Delsarte–Yudin bounds for 80 pure states on ℂP⁴ with the inverse-cube repulsion 1/r³

N = 80 pure states of a system with 5 levels act as classical particles. Unit vectors x and y have the distance r = √(1 − |⟨x,y⟩|²). The energy E sums 1/r³ over all 3160 pairs, and E₀ is its minimum.

Bounds are rounded outwards (lower ones down, upper ones up). Gaps come from the printed bounds, and shares of the gap are rounded so that they add up.

With t = |⟨x,y⟩|², a pair has f(t) = 1/(1 − t)^(3/2). The zonal polynomials of ℂP⁴ are P₁ = (5t − 1)/4, P₂ = (21t² − 12t + 1)/10, P₃ = (84t³ − 84t² + 21t − 1)/20, P₄ = (330t⁴ − 480t³ + 216t² − 32t + 1)/35, … By the addition theorem, each structure factor S_k = 1 + (1/40) Σ_pairs P_k(t) is a sum of squares. For h = Σ c_k P_k,
E = 3200 c₀ − 40 h(1) + Σ_pairs (f − h) + 40 Σ_(k≥1) c_k S_k,
so E₀ ≥ 3200 c₀ − 40 h(1) if h ≤ f and c₁, c₂, … ≥ 0.

Where should h touch f? The uniform moments are ⟨t^j⟩ = 1/5, 1/15, 1/35, 1/70, … If S₁ to S_m vanished, a particle's 79 partners would have Σ t^j = 80⟨t^j⟩ − 1 = 15, 13/3, 9/7, 1/7, … up to j = m. Rule m, the Gauss or Radau quadrature for these sums, puts w partners at each root t of a polynomial. As f's derivatives are nonnegative, its Hermite interpolant there is an h ≤ f. Each has c_k ≥ 0, and proves E₀ ≥ 40 Σ w f. The last column is the rule's own 1 + Σ w P_(m+1)(t), which no real configuration can make negative. All entries are calculated from the unrounded t and w.
m | polynomial | t (w) | f(t) | lower bound | S_(m+1)
1 | 79t − 15 | 0.190 (79) | 1.371 | 4333 | −3.1
2 | t(45t − 13) | 0 (27.08), 0.289 (51.92) | 1.000, 1.668 | 4546.5 | −0.14
3 | 231t² − 72t + 1 | 0.015 (29.99), 0.297 (49.01) | 1.022, 1.697 | 4553.1 | 2.3
At m = 4, the rule has a root outside (0, 1). Rule 3 has S₅ = 0.43, S₆ = 0.99, S₇ = 1.2, S₈ = 0.95, S₉ = 0.95, and nothing negative up to k = 16, so by duality those degrees add nothing.

For an explicit h of degree 3, round the nodes to 0.01, 0.01, 0.3, 0.3 (doubled where h is tangent). Calculated unrounded and shown to 4 decimals, f's divided differences are
order 0: 1.0152, 1.0152, 1.7075, 1.7075
order 1: 1.5382, 2.3872, 3.6589
order 2: 2.9276, 4.3851
order 3: 5.026
h = 1.0152 + 1.5382(t − 0.01) + 2.9276(t − 0.01)² + 5.026(t − 0.01)²(t − 0.3)
= 1 + 1.5103t + 1.3193t² + 5.026t³
= 1.5336 + 3.1037 P₁ + 3.0216 P₂ + 1.1967 P₃.
Here f − h = (t − 0.01)²(t − 0.3)² f⁽⁴⁾(ξ)/24 ≥ 0, h(1) = 8.856 and E₀ ≥ 4553.

The best of 1000 numerical descents has, numerically, 14 kinds of site, with t from 0 to 0.380. Its verified energy gives 4553.1 ≤ E₀ ≤ 4563.5. Random positions average 5056.0, so the correlation energy (the amount that the upper bound saves) is 492.5. Relative to the correlation energy, the gap is 47% at degree 1, 3.5% at 2 and 2.1% at 3.

Of the remaining gap of 10.4, Σ (f − h) supplies 28.4% (all shares are uncertified, and from unrounded values). Here the trial's pairs are assigned to the relaxed optimum's nearest shell in t:
r | partners, relaxed | partners, trial | share of gap
0.838 | 49.0 | 46.28 | 19.4%
0.993 | 30.0 | 32.73 | 9.0%
The S_k supply 71.6%. Forbidding P_k at degree 3 adds the last column to the relative gap. A 0 means zero within the solvers' tolerance.
k | c_k | relaxed S_k | trial S_k | share of gap | loss
1 | 3.10 | 0 | 0.00053 | 0.7% | 240%
2 | 3.02 | 0 | 0.0090 | 10.5% | 45%
3 | 1.20 | 0 | 0.13 | 60.4% | 1.3%

No slack term can exceed the gap, so a ground state has every r ≥ 0.39 (by interval bounds on the last f − h; the trial's least is 0.787) and S₁ ≤ 10.4/(40c₁) ≤ 0.084.